Order of two Bloch levels at X in a tetragonal lattice with space group P4̄

A particle in the infinite continuum has H = −∇² + V, with

V = 0.1 C₁ + 0.05 C₂ − 0.05 C₃ + 0.1 C₄
C₁ = cos z
C₂ = cos x + cos y
C₃ = cos x sin z − cos y sin z
C₄ = sin x sin y sin z

The coordinates are the phases bᵢ·r of the cell's reciprocal basis, so ∇² = ∂x² + ∂y² + 0.25∂z², with energies in units of ħ²b₁²/2m. Reciprocal vectors G = (h, j, l) have integer entries, and |G|² = h² + j² + 0.25l².

At Bloch vector k = (1/2, 0, 0), sector A is odd under (x, y, z) → (−x, −y, z). Sector B is even under (−x, −y, z). Bound their lowest levels, E_A and E_B, and Δ = E_B − E_A.

Bounds are rounded outwards (lower ones down, upper ones up). Percentages and bounds on Δ come from the printed numbers.

Term by term V ≥ −(0.1×1 + 0.05×2 + 0.05×2 + 0.1×1) = −0.4, and subdividing the cell proves V ≥ v = −0.201.

Sector A has symmetrized waves of kinetic energy 0.25, 0.5, 0.5, …, of which 21 are needed.

function | kinetic energy t | mean square
f₁ = sin(x/2) | 0.25 | 1/2
f₂ = sin(x/2) sin z | 0.5 | 1/4
f₃ = sin(x/2) cos z | 0.5 | 1/4
f₄ = sin(x/2 + y) | 1.25 | 1/2
f₅ = sin(x/2) sin 2z | 1.25 | 1/4
f₆ = sin(x/2) cos 2z | 1.25 | 1/4
f₇ = sin(x/2 − y) | 1.25 | 1/2
f₈ = sin(x/2 + y) sin z | 1.5 | 1/4
f₉ = sin(x/2 + y) cos z | 1.5 | 1/4
f₁₀ = sin(x/2 − y) sin z | 1.5 | 1/4
f₁₁ = sin(x/2 − y) cos z | 1.5 | 1/4
f₁₂ = sin(3x/2) | 2.25 | 1/2
f₁₃ = sin(x/2 + y) sin 2z | 2.25 | 1/4
f₁₄ = sin(x/2 − y) sin 2z | 2.25 | 1/4
f₁₅ = sin(3x/2) sin z | 2.5 | 1/4
f₁₆ = sin(3x/2) cos z | 2.5 | 1/4
f₁₇ = sin(3x/2) sin 2z | 3.25 | 1/4
f₁₈ = sin(3x/2 + y) sin z | 3.5 | 1/4
f₁₉ = sin(3x/2 − y) sin z | 3.5 | 1/4
f₂₀ = sin(3x/2 + y) sin 2z | 4.25 | 1/4
f₂₁ = sin(3x/2 − y) sin 2z | 4.25 | 1/4

C₁f₁ = f₃
C₂f₁ = −(1/2) f₁ + (1/2) f₄ + (1/2) f₇ + (1/2) f₁₂
C₃f₁ = −(1/2) f₂ − (1/2) f₈ − (1/2) f₁₀ + (1/2) f₁₅
C₄f₁ = (1/4) f₈ − (1/4) f₁₀ − (1/4) f₁₈ + (1/4) f₁₉
Vf₁ = −0.025 f₁ + 0.025 f₂ + 0.1 f₃ + 0.025 f₄ + 0.025 f₇ + 0.05 f₈ + 0.025 f₁₂ − 0.025 f₁₅ − 0.025 f₁₈ + 0.025 f₁₉
C₁f₃ = (1/2) f₁ + (1/2) f₆
C₂f₃ = −(1/2) f₃ + (1/2) f₉ + (1/2) f₁₁ + (1/2) f₁₆
C₃f₃ = −(1/4) f₅ − (1/4) f₁₃ − (1/4) f₁₄ + (1/4) f₁₇
C₄f₃ = (1/8) f₁₃ − (1/8) f₁₄ − (1/8) f₂₀ + (1/8) f₂₁
Vf₃ = 0.05 f₁ − 0.025 f₃ + 0.0125 f₅ + 0.05 f₆ + 0.025 f₉ + 0.025 f₁₁ + 0.025 f₁₃ + 0.025 f₁₆ − 0.0125 f₁₇ − 0.0125 f₂₀ + 0.0125 f₂₁

So f₁ has energy θ = 0.25 − 0.025 = 0.225, and squared couplings (after normalization) w₂ = 0.025²/2 = 0.0003125, w₃ = 0.1²/2 = 0.005, w₄ = 0.025² = 0.000625, w₇ = 0.025² = 0.000625, w₈ = 0.05²/2 = 0.00125, w₁₂ = 0.025² = 0.000625, w₁₅ = 0.025²/2 = 0.0003125, w₁₈ = 0.025²/2 = 0.0003125 and w₁₉ = 0.025²/2 = 0.0003125. Orthogonal to f₁ and f₃, H ≥ t + v ≥ 0.5 − 0.201 = 0.299. So E = 0.2 is a lower bound if the Schur complement of H − E on f₁ and f₃ is nonnegative. Each other function lowers that by at most the product of its couplings over t + v − E, which leaves 1/2 × [[a, b], [b, c]], with
a = 0.025 − 0.0003125/0.099 − 0.00125/0.849 − 0.00125/1.099 − 0.000625/1.849 − 0.0003125/2.099 − 0.000625/3.099 ≥ 0.01854
c = 0.1375 − (17/12800)/0.849 − 0.000625/1.099 − 0.0003125/1.849 − 0.0003125/2.099 − (1/12800)/2.849 − (1/6400)/3.849 ≥ 0.13498
b = 0.05
As a > 0 and ac ≥ b², E_A ≥ 0.2. From above, f₁ + u f₃ has energy (0.225 + 0.1 u + 0.2375 u²)/(1 + 0.5 u²), and u = −0.37 gives E_A ≤ 0.2064.

Sector B starts at t = 0.25, 0.5, 0.5, …, of which 21 are needed.

function | t | mean square
g₁ = cos(x/2) | 0.25 | 1/2
g₂ = cos(x/2) cos z | 0.5 | 1/4
g₃ = cos(x/2) sin z | 0.5 | 1/4
g₄ = cos(x/2 + y) | 1.25 | 1/2
g₅ = cos(x/2) cos 2z | 1.25 | 1/4
g₆ = cos(x/2) sin 2z | 1.25 | 1/4
g₇ = cos(x/2 − y) | 1.25 | 1/2
g₈ = cos(x/2 + y) cos z | 1.5 | 1/4
g₉ = cos(x/2 + y) sin z | 1.5 | 1/4
g₁₀ = cos(x/2 − y) cos z | 1.5 | 1/4
g₁₁ = cos(x/2 − y) sin z | 1.5 | 1/4
g₁₂ = cos(3x/2) | 2.25 | 1/2
g₁₃ = cos(x/2 + y) sin 2z | 2.25 | 1/4
g₁₄ = cos(x/2 − y) sin 2z | 2.25 | 1/4
g₁₅ = cos(3x/2) cos z | 2.5 | 1/4
g₁₆ = cos(3x/2) sin z | 2.5 | 1/4
g₁₇ = cos(3x/2) sin 2z | 3.25 | 1/4
g₁₈ = cos(3x/2 + y) sin z | 3.5 | 1/4
g₁₉ = cos(3x/2 − y) sin z | 3.5 | 1/4
g₂₀ = cos(3x/2 + y) sin 2z | 4.25 | 1/4
g₂₁ = cos(3x/2 − y) sin 2z | 4.25 | 1/4

C₁g₁ = g₂
C₂g₁ = (1/2) g₁ + (1/2) g₄ + (1/2) g₇ + (1/2) g₁₂
C₃g₁ = (1/2) g₃ − (1/2) g₉ − (1/2) g₁₁ + (1/2) g₁₆
C₄g₁ = −(1/4) g₉ + (1/4) g₁₁ − (1/4) g₁₈ + (1/4) g₁₉
Vg₁ = 0.025 g₁ + 0.1 g₂ − 0.025 g₃ + 0.025 g₄ + 0.025 g₇ + 0.05 g₁₁ + 0.025 g₁₂ − 0.025 g₁₆ − 0.025 g₁₈ + 0.025 g₁₉
C₁g₂ = (1/2) g₁ + (1/2) g₅
C₂g₂ = (1/2) g₂ + (1/2) g₈ + (1/2) g₁₀ + (1/2) g₁₅
C₃g₂ = (1/4) g₆ − (1/4) g₁₃ − (1/4) g₁₄ + (1/4) g₁₇
C₄g₂ = −(1/8) g₁₃ + (1/8) g₁₄ − (1/8) g₂₀ + (1/8) g₂₁
Vg₂ = 0.05 g₁ + 0.025 g₂ + 0.05 g₅ − 0.0125 g₆ + 0.025 g₈ + 0.025 g₁₀ + 0.025 g₁₄ + 0.025 g₁₅ − 0.0125 g₁₇ − 0.0125 g₂₀ + 0.0125 g₂₁

Here θ = 0.25 + 0.025 = 0.275, and w₂ = 0.1²/2 = 0.005, w₃ = 0.025²/2 = 0.0003125, w₄ = 0.025² = 0.000625, w₇ = 0.025² = 0.000625, w₁₁ = 0.05²/2 = 0.00125, w₁₂ = 0.025² = 0.000625, w₁₆ = 0.025²/2 = 0.0003125, w₁₈ = 0.025²/2 = 0.0003125 and w₁₉ = 0.025²/2 = 0.0003125. Keeping g₁ and g₂, with E = 0.2471 below 0.5 − 0.201:
a = 0.0279 − 0.0003125/0.0519 − 0.00125/0.8019 − 0.00125/1.0519 − 0.000625/1.8019 − 0.0003125/2.0519 − 0.000625/3.0519 ≥ 0.01842
c = 0.13895 − (17/12800)/0.8019 − 0.000625/1.0519 − 0.0003125/1.8019 − 0.0003125/2.0519 − (1/12800)/2.8019 − (1/6400)/3.8019 ≥ 0.1363
b = 0.05
As a > 0 and ac ≥ b², E_B ≥ 0.2471. From above, g₁ + u g₂ has energy (0.275 + 0.1 u + 0.2625 u²)/(1 + 0.5 u²), and u = −0.37 gives E_B ≤ 0.2564.

So far 0.0407 ≤ Δ ≤ 0.0564, which already puts A lower. Now let P project on a sector's n functions of least kinetic energy, listed above or not. Ritz's upper bound ignores the rest. Schur's lower bound keeps the couplings to them, but lowers V to −0.201 among them. Aronszajn's lowers W = V + 0.201 ≥ 0 to WP(PWP)⁻¹PW, and also bounds the second level, which Temple's inequality needs.

sector | n | Ritz (upper) | Schur | Aronszajn | Temple | (upper − best lower)/splitting | time
A | 1 | 0.225 | 0.177 | 0.185 | 0.098 | 81% | 5 ms
A | 3 | 0.2054 | 0.2020 | 0.2021 | 0.1896 | 6.7% | 5 ms
A | 7 | 0.2041 | 0.2022 | 0.2023 | 0.1934 | 3.6% | 5 ms
A | 16 | 0.20288 | 0.20248 | 0.20248 | 0.19899 | 0.81% | 6 ms
A | 40 | 0.20250865 | 0.20250780 | 0.20250781 | 0.20249312 | 0.0017% | 11 ms
B | 1 | 0.275 | 0.211 | 0.220 | −0.116 | 111% | 4 ms
B | 3 | 0.2554 | 0.2515 | 0.2516 | 0.2388 | 7.7% | 5 ms
B | 7 | 0.2539 | 0.2518 | 0.2518 | 0.2429 | 4.2% | 5 ms
B | 16 | 0.25243 | 0.25209 | 0.25209 | 0.24912 | 0.69% | 6 ms
B | 40 | 0.2521142 | 0.2521130 | 0.2521130 | 0.2520950 | 0.0024% | 11 ms
B | 95 | 0.25211313 | 0.25211311 | 0.25211311 | 0.25211282 | 4.0×10⁻⁵% | 32 ms

Hence 0.04960446 ≤ Δ ≤ 0.04960532, and A is lower. Among all the levels at this k (uncertified), E_A is band 1 and E_B is band 2.

First-order perturbation theory gives Δ = 0.05. Second order gives 0.225 − 0.0053125/0.25 − 0.00125/1 − 0.00125/1.25 − 0.000625/2 − 0.0003125/2.25 − 0.000625/3.25 ≈ 0.20086 for A, which is provably too low, by about 3.3% of |Δ|. For B it gives 0.275 − 0.0053125/0.25 − 0.00125/1 − 0.00125/1.25 − 0.000625/2 − 0.0003125/2.25 − 0.000625/3.25 ≈ 0.25086, which is provably too low, by about 2.5% of |Δ|.

Against E_B ≈ 0.252113, at n = 7 the Ritz value, 0.253870, is 0.001757 too high and the Schur bound, 0.251855, is 0.000258 too low. The omitted part of the state has mean kinetic energy 1.7 and mean potential −0.02 (uncertified), where the bound assumes −0.201. Giving every omitted function the least of their kinetic energies, 1.5, makes the Schur bound 0.251120, which multiplies its error by 3.8. Using the floor −0.4 instead makes the Schur bound 0.251467, which multiplies its error by 2.5.